Ground-state phase diagram of the Ising model on the triangles-in-kagome lattice

The infinite triangles-in-kagome lattice has sites (2,0), (0,2), (2,2) of type A and (−1,−1), (2,−1), (1,1), (2,1), (−1,2), (1,2) of type B, repeated with periods (4,0) and (0,4), with metric R² = x² + xy + y². Each site has a spin σ = ±1, and H = Σ J σᵢσⱼ, counting each pair once, with couplings labelled by symmetry class.

class | R² | example | pairs per site
1 | 1 | (2,0) to (1,1), A–B | 4/3
1′ | 1 | (1,1) to (2,1), B–B | 2/3
2 | 3 | (2,0) to (1,2), A–B | 2/3
2′ | 3 | (2,−1) to (1,1), B–B | 2/3

Bound the ground-state energy per site, E₀, for all real J₁, J₁′, J₂ and J₂′.

With spatial averages C = ⟨σᵢσⱼ⟩, the energy per site is E = (4/3)J₁C₁ + (2/3)J₁′C₁′ + (2/3)J₂C₂ + (2/3)J₂′C₂′. An inequality that holds in every state of a small cluster can be averaged over all the cluster's symmetry images. That makes it a linear constraint on these moments in any configuration, periodic or not. Below, a, b, c, … are the values on a cluster's sites, in order, and brackets give the classes of their pairs.

On the triangle a (2,−1), b (2,0), c (1,1) [ab, bc in class 1; ac in 2′], ⟨(a−b+c)²⟩ = 3 − 4C₁ + 2C₂′ ≥ 1, as the sum is odd, so L₁ = 1 − 2C₁ + C₂′ ≥ 0.
On the equilateral triangle a (2,0), b (1,1), c (2,1) [ab, ac in 1; bc in 1′], (b+c−a)² ≥ 1 gives L₂ = 1 − 2C₁ + C₁′ ≥ 0.
On (2,0), (1,1), (1,2) [ab in 1; bc in 1′; ac in 2], (a−b+c)² ≥ 1 gives L₃ = 1 − C₁ − C₁′ + C₂ ≥ 0.
On the sites of L₃, (b+c−a)² ≥ 1 gives L₄ = 1 − C₁ + C₁′ − C₂ ≥ 0.
On (1,1), (2,1), (1,2) [all pairs in class 1′], (a+b+c)² ≥ 1 gives L₅ = 1 + 3C₁′ ≥ 0.
On the sites of L₃, (a+b−c)² ≥ 1 gives L₆ = 1 + C₁ − C₁′ − C₂ ≥ 0.
On the sites of L₃, (a+b+c)² ≥ 1 gives L₇ = 1 + C₁ + C₁′ + C₂ ≥ 0.
On the sites of L₁, (a+b+c)² ≥ 1 gives L₈ = 1 + 2C₁ + C₂′ ≥ 0.
On the sites of L₂, (a+b+c)² ≥ 1 gives L₉ = 1 + 2C₁ + C₁′ ≥ 0.
On a (2,0), b (3,−2), c (2,−3), d (0,−2), e (−2,−1), f (−3,1), g (−2,2), k (−1,3), l (1,2) [ab, cd, de, fg, gk, la in 2; bc, ef, kl in 2′], one of a = b, b ≠ c, c = d, d = e, e ≠ f, f = g, g = k, k ≠ l, l = a must fail. Their failure rates obey 6(1 − C₂)/2 + 3(1 + C₂′)/2 ≥ 1, or L₁₀ = 7 − 6C₂ + 3C₂′ ≥ 0.
On the sites of L₁₀, one of a ≠ b, b ≠ c, c ≠ d, d ≠ e, e ≠ f, f ≠ g, g ≠ k, k ≠ l, l ≠ a must fail. Their failure rates obey 6(1 + C₂)/2 + 3(1 + C₂′)/2 ≥ 1, or L₁₁ = 7 + 6C₂ + 3C₂′ ≥ 0.

These, with the obvious 1 − C₂′ ≥ 0, enclose a polytope with 17 vertices. As E is linear, its least value at a vertex bounds E₀ from below.

vertex | k with Lₖ = 0 | C₁ | C₁′ | C₂ | C₂′ | E
I | 1, 2, 3, 4, 6 | 1 | 1 | 1 | 1 | (4J₁ + 2J₁′ + 2J₂ + 2J₂′)/3
II | 1, 2, 4, 5 | 1/3 | −1/3 | 1/3 | −1/3 | (4J₁ − 2J₁′ + 2J₂ − 2J₂′)/9
III | 1, 2, 3, 5, 7, 11 | 1/3 | −1/3 | −1 | −1/3 | (4J₁ − 2J₁′ − 6J₂ − 2J₂′)/9
IV | 1, 3, 6, 8 | 0 | 1 | 0 | −1 | (2J₁′ − 2J₂′)/3
V | 4, 5, 6, 8, 9, 10 | −1/3 | −1/3 | 1 | −1/3 | (6J₂ − 4J₁ − 2J₁′ − 2J₂′)/9
VI | 5, 7, 8, 9 | −1/3 | −1/3 | −1/3 | −1/3 | (−4J₁ − 2J₁′ − 2J₂ − 2J₂′)/9
VII | 3, 6, 7, 8, 9 | −1 | 1 | −1 | 1 | (2J₁′ + 2J₂′ − 4J₁ − 2J₂)/3
VIII | 1, 4, 6, 10 | 1/3 | 1/3 | 1 | −1/3 | (4J₁ + 2J₁′ + 6J₂ − 2J₂′)/9
IX | 1, 4, 5, 8, 10 | 0 | −1/3 | 2/3 | −1 | (4J₂ − 2J₁′ − 6J₂′)/9
X | 1, 5, 7, 8, 11 | 0 | −1/3 | −2/3 | −1 | (−2J₁′ − 4J₂ − 6J₂′)/9
XI | 3, 7, 8, 11 | −1/3 | 1/3 | −1 | −1/3 | (2J₁′ − 4J₁ − 6J₂ − 2J₂′)/9
XII | 2, 4, 5 | 1/3 | −1/3 | 1/3 | 1 | (4J₁ − 2J₁′ + 2J₂ + 6J₂′)/9
XIII | 2, 3, 5, 7 | 1/3 | −1/3 | −1 | 1 | (4J₁ − 2J₁′ − 6J₂ + 6J₂′)/9
XIV | 4, 5, 6, 9 | −1/3 | −1/3 | 1 | 1 | (6J₂ + 6J₂′ − 4J₁ − 2J₁′)/9
XV | 5, 7, 9 | −1/3 | −1/3 | −1/3 | 1 | (6J₂′ − 4J₁ − 2J₁′ − 2J₂)/9
XVI | 1, 6, 8, 10 | 0 | 1/3 | 2/3 | −1 | (2J₁′ + 4J₂ − 6J₂′)/9
XVII | 1, 3, 8, 11 | 0 | 1/3 | −2/3 | −1 | (2J₁′ − 4J₂ − 6J₂′)/9

Periodic structures realize these:
I: σ = +1 everywhere.
II: σ = −1 only at (2,1), (2,3), with periods (4,0), (0,4) (9-site cell).
III: σ = +1 only where x ≡ 2 mod 4 (9-site cell).
IV: σ = −1 only at (2,0), (3,2), (2,3), (3,3), with periods (4,0), (0,4) (9-site cell).
V: σ = +1 only where x + 2y ≡ 0 mod 4 (9-site cell).
VI: σ = −1 only where x + y ≡ 1 mod 2 (9-site cell).
VII: σ = −1 on type A and σ = +1 on type B.
VIII: σ = −1 only at (1,−2), (1,1), (2,1), (0,2), (2,2), (3,2), (2,3), (3,3), (2,4), with periods (4,0), (−4,8) (18-site cell).
IX: σ = +1 only at (1,−2), (3,−2), (1,1), (2,1), (0,2), (2,2), (2,3), (3,3), with periods (4,0), (−4,8) (18-site cell).
X: σ = −1 only where y ≡ 0, 1, 3, 6 mod 8 (18-site cell).
XI: σ = −1 only at (3,−2), (2,−1), (3,−1), (0,2), (1,2), (2,2), (2,4), (1,5), (2,5), with periods (4,0), (−4,8) (18-site cell).
XII: σ = −1 only at (1,−2), (2,−1), (−2,1), (1,1), (−1,2), (3,3), with periods (4,4), (−4,8) (27-site cell).
XIII: σ = +1 only at (0,−2), (1,−2), (2,−2), (2,−1), (−2,0), (2,0), (−2,1), (1,1), (−2,2), (−1,2), (0,2), (3,3), with periods (4,4), (−4,8) (27-site cell).
XIV: σ = −1 only where x − y ≡ 0 mod 3 (27-site cell).
XV: σ = −1 only at (1,−2), (3,−2), (2,−1), (−2,1), (1,1), (6,1), (−1,2), (1,2), (−1,3), (2,3), (3,3), (1,5), with periods (4,4), (−4,8) (27-site cell).
XVI: σ = −1 only at (0,−6), (3,−6), (2,−5), (3,−5), (2,−4), (1,−2), (3,−2), (2,0), (1,1), (2,1), (0,2), (1,2), (1,5), (2,5), (0,6), (2,6), (2,7), (3,7), with periods (4,0), (−8,16) (36-site cell).
XVII: σ = −1 only at (1,−6), (2,−6), (2,−4), (1,−3), (2,−3), (2,−1), (3,−1), (2,0), (0,2), (3,2), (2,3), (3,3), (0,6), (1,6), (2,6), (3,6), (1,9), (2,9), with periods (4,0), (−8,16) (36-site cell).

As all 17 are realized, the bound is always exact. A realized vertex is a ground state wherever no adjacent vertex (in brackets) is lower, for example:
XV: J₂′ ≤ 0 (VI), 2J₁′ ≥ 2J₁ + J₂ (VII), 2J₁ ≥ J₂ (XIII), J₂ ≥ 0 (XIV).
XVI: J₁′ ≥ J₂ (IV), J₂ + 2J₂′ ≥ 2J₁ + 2J₁′ (V), 2J₁ + J₂ + 2J₂′ ≥ 0 (VIII), J₁′ ≤ 0 (IX).
XVII: 2J₁ + 2J₂′ ≥ 2J₁′ + J₂ (III), J₁′ + J₂ ≥ 0 (IV), J₁′ ≤ 0 (X), 2J₂′ ≥ 2J₁ + J₂ (XI).

The last table starts from the box in which each moment has its own range, and admits the Lₖ by cluster size. It counts the region's vertices and those that a structure realizes. The searches whose results were kept took 0.4 s.

inequalities | vertices | realized | relative volume
none | 16 | 2 | 7.15
up to 3 sites | 15 | 13 | 1.004
up to 9 sites | 17 | 17 | 1.000